Weighted Anderson clusters for a spin-(2, ½, ½) Heisenberg strip with three sites, one square and one pendant spin per cell

Each cell n ∈ ℤ has spins aₙ, bₙ and cₙ of lengths 2, ½ and ½ (ħ = 1), and

H = Σₙ [aₙ·bₙ + aₙ·bₙ₊₁ + bₙ·aₙ₊₁ + 2 bₙ·cₙ].

Bound the ground-state energy per cell, e, by sharing each coupling among its copies in a finite cluster, equally and then optimally.

Gaps and percentage ranges come from the printed, rounded bounds, and the ranges are rounded outwards (lower ends down, upper ends up).

If the translates of K add up to H, then e is at least K's lowest level. All bounds are verified and rounded outwards. On the consecutive sites a₁, b₁, c₁, a₂, b₂ (written a₁…b₂), equal shares give

K = (1/2) (a₁·b₁ + a₂·b₂) + a₁·b₂ + b₁·a₂ + 2 b₁·c₁.

The lowest sectors of K begin at −2.940 for total spin ½ (6 multiplets), −3.358 for 3/2 (8), −3.896 for 5/2 (8) and −4.493 for 7/2 (7). So e ≥ −4.493.

On a₁…a₃, equal shares give

K = (1/2) (a₁·b₁ + a₂·b₂ + b₁·a₂ + b₂·a₃) + a₁·b₂ + b₁·c₁ + b₂·c₂.

The lowest sectors of K begin at −3.469 for total spin 3 (61 multiplets), −3.697 for 4 (48), −3.938 for 5 (32) and −4.1851 for 6 (17). So e ≥ −4.186.

The lowest multiplet has ⟨a₁·b₁⟩ = −1.13 and ⟨a₂·b₂⟩ = −1.05; ⟨b₁·a₂⟩ = −1.15 and ⟨b₂·a₃⟩ = −1.04; ⟨b₁·c₁⟩ = −0.41 and ⟨b₂·c₂⟩ = −0.32. To first order, moving part of a positive coupling to a copy with a higher mean raises the level. Optimizing and rounding gives

K = a₂·b₂ + a₁·b₂ + b₂·a₃ + 2 b₂·c₂.

The lowest sectors of K begin at −3.589 for total spin 4, −4.07603 for 5, −4.07603 for 6 and −4.07603 for 7. So e ≥ −4.077. These shares leave b₁ and c₁ out altogether. This cluster's −4.076 in the table below uses the shares before rounding.

Matrix-product states of bond dimension χ give e ≤ −3.918 (χ = 2), −4.049 (χ = 4) and −4.050 (χ = 16 to 48). For 8 of the 13 clusters tried, picked by their results, the table has the lower bound with equal shares, that level's total spin, and the bound with optimized shares. A gap is the distance to −4.050 as a fraction of |e| ≈ 4.050.

cluster | spins | states | equal shares | total spin | gap | optimized | gap | time
a₁…b₂ | 5 | 200 | −4.493 | 7/2 | 11% | −4.487 | 11% | 0.01 s
a₁…c₂ | 6 | 400 | −4.354 | 4 | 7.5% | −4.354 | 7.5% | 0.01 s
b₁…b₃ | 7 | 800 | −4.531 | 7/2 | 12% | −4.482 | 11% | 0.05 s
c₁…c₃ | 7 | 800 | −4.354 | degenerate | 7.5% | −4.354 | 7.5% | 0.01 s
a₁…a₃ | 7 | 2000 | −4.186 | 6 | 3.4% | −4.076 | 0.64% | 0.06 s
c₁…a₄ | 8 | 4000 | −4.186 | degenerate | 3.4% | −4.076 | 0.64% | 0.1 s
a₁…c₃ | 9 | 8000 | −4.191 | 6 | 3.5% | −4.076 | 0.64% | 0.3 s
c₁…c₄ | 10 | 16000 | −4.191 | degenerate | 3.5% | −4.076 | 0.64% | 0.6 s

So −4.076 ≤ e ≤ −4.050. The lower bound comes from the row a₁…c₃, whose shares are listed below. The cluster b₁…b₃, which cuts a₁·b₁, a₀·b₁, a₁·b₂ on the left and a₃·b₄, b₃·a₄, b₃·c₃ on the right, leaves an optimized gap of 0.432, which is 17 times the 0.026 of a₁…a₃, which cuts a₀·b₁, b₀·a₁ on the left and a₃·b₃, a₂·b₃, a₃·b₄ on the right. On a₁…a₃ optimizing gains 0.110. With the rest kept equal, reweighting aₙ·bₙ and bₙ·aₙ₊₁ alone recovers 10% of the unrounded gain; bₙ·cₙ alone, 13% (separate gains need not add up).

On a₁…c₃, the rounded shares below, listed from left to right, prove e ≥ −4.076. At the optimum, some state of the lowest level gives all copies of a term one mean. The means are uncertified.

term | copies' means at equal shares | new shares | common mean at the optimum | trial state
aₙ·bₙ | −1.09, −1.04, −1.09 | 0.01, 0.98, 0.01 | −1.115 | −1.112
aₙ·bₙ₊₁ | −1.17, −1.23 | 0.99, 0.01 | −1.117 | −1.102
bₙ·aₙ₊₁ | −1.23, −1.17 | 0.01, 0.99 | −1.117 | −1.102
bₙ·cₙ | −0.37, −0.32, −0.37 | 0.01, 1.98, 0.01 | −0.363 | −0.367

The classical energy is −3.5, so fluctuations deepen it by 15.7 to 16.5%. Linear spin-wave theory gives −4.0360, above [−4.076, −4.050].

With coupling J on bₙ·cₙ, the cluster a₁…a₃ has these rounded best shares. The upper bounds use χ ≤ 16.

J | equal-share bound | shares of aₙ·bₙ | bₙ·aₙ₊₁ | bₙ·cₙ | e ≥ | e ≤
0.5 | −3.728 | 0, 1 | 0, 1 | 0, 0.5 | −3.616 | −3.584
1 | −3.859 | 0, 1 | 0, 1 | 0, 1 | −3.75001 | −3.720
3 | −4.588 | 0, 1 | 0, 1 | 0, 3 | −4.474 | −4.451
4 | −5.053 | 0, 1 | 0, 1 | 0, 4 | −4.933 | −4.915